The mean radius and kinetic energy of a quark pair in the Cornell potential, for l = 0

One particle moves in the 3D continuum with H = −½∇² + V, where V = −3/r + r. Its lowest state with angular momentum l = 0 is ψ, with energy E₀. Enclose the mean radius ⟨r⟩ and the kinetic energy ⟨T⟩, using trial functions that are exp(−κr) times a polynomial of n terms. Bounds are rounded outwards. Widths are taken from the printed bounds; other table entries, intermediate steps and diagnostics use unrounded values.

The bound τ is rounded up, except where it multiplies another number. The table's energies E and the margin after “within” are rounded up too.

As r is convex in 1/r, it lies above its tangent at r = 1, 2 − 1/r. So V ≥ 2 − 4/r, and the second l = 0 level is at least β = 2 − 4²/8 = 0.

Take the radial trial function φ = (1 + r/2)g, with g = exp(−7r/2). Averages over the density g²r² are [rᵏ] = (k + 2)!/(2×7ᵏ). Hφ = hg, with h = −33/8 − 33r/16 + r²/2. The squared norm is 1 + 3/7 + 3/49 = 73/49, while [(1 + r/2)h] = −33/8 − 99/56 − 51/392 + 15/343 = −16407/2744 ≈ −5.97923 and [h²] = 1089/64 + 3267/448 + 99/3136 − 495/1372 + 90/2401 = 3690441/153664 ≈ 24.0163. So E ≈ −4.0135, which before rounding leaves the variance σ² ≈ 0.012718. By Temple and Eckart, φ's angle to ψ has tan θ ≤ τ = σ/(β − E) = 0.11278/4.0135 ≈ 0.02810.

A small angle alone does not bound an unbounded A. But expanding ⟨ψ|A|φ⟩ about either state shows that their means differ by at most τ(Δ + Δ_ψ), where Δ and Δ_ψ are the standard deviations of A in φ and ψ. For A = r, φ has ⟨A⟩ = 246/511 ≈ 0.4814 and ⟨A²⟩ = 1098/3577, so Δ = 0.2742. The gap limits ψ's spread: Aψ's excited part has the energy ½⟨A′²⟩, so Δ_ψ² ≤ ⟨A′²⟩/(2(β − E)) ≤ 0.3530². So ⟨A⟩ ≤ 0.4814 + 0.02810×(0.2742 + 0.3530) ≈ 0.4991. From below, A ≥ 0 is enough (Weinhold): ⟨A⟩ ≥ ⟨ψ|A|φ⟩²/0.4814 ≥ (0.4814 − 0.02810×0.2742)²/(0.4814(1 + τ²)) ≈ 0.4657.

Take A = T. For l = 0, the kinetic energy T obeys T/2 − 3/r ≥ −9, so T ≤ 2(H + 9). The error δ = φ − ψ cos θ has ‖δ‖² ≤ τ²/(1 + τ²) = 0.000789 and, by Temple, ⟨δ|H − E₀|δ⟩ = E − E₀ ≤ σ²/(β − E) = 0.00317. So ⟨δ|T|δ⟩ ≤ 2(0.00317 + 0.000789×4.987) ≈ 0.0143. In φ, ⟨A⟩ = 2793/584 ≈ 4.783, and since √⟨A⟩ is a norm, cos θ √⟨A⟩ in ψ is within 0.120 of 2.187. That gives [4.27, 5.33].

Each row takes the round κ with the least τ, in a range set by a numerical estimate of ⟨r⟩, with round coefficients up to n = 2 and Ritz vectors beyond, all evaluated in exact rationals. The times leave out the search:
n | κ | ms | E | σ | τ | ⟨r⟩ in φ | in ψ | ⟨T⟩ in φ | in ψ
1 | 3 | 0.3 | −4.00000 | 0.289 | 0.0722 | 0.5000 | [0.456, 0.547] | 4.500 | [3.29, 5.93]
2 | 7/2 | 0.4 | −4.01345 | 0.113 | 0.0281 | 0.4814 | [0.465, 0.500] | 4.783 | [4.27, 5.33]
3 | 4 | 1 | −4.01602 | 0.0367 | 0.00914 | 0.4701 | [0.465, 0.476] | 4.955 | [4.78, 5.13]
4 | 11/3 | 2 | −4.01606 | 0.00217 | 0.000541 | 0.46986 | [0.46957, 0.47020] | 4.956 | [4.945, 4.966]
6 | 11/3 | 3 | −4.01606 | 9.16×10⁻⁵ | 2.29×10⁻⁵ | 0.469863 | [0.469851, 0.469878] | 4.95579 | [4.95535, 4.95622]

The last intervals are 0.0057% and 0.018% of their middles wide. Finite differences (uncertified) give ⟨r⟩ = 0.4699 and ⟨T⟩ = 4.956, and the rest of the spectrum from 0.511, so β keeps 89% of the gap. The worked φ's true tan θ is 0.023, against 0.029. For ⟨r⟩, the true Δ_ψ is 0.264, against the last row's bound of 0.353.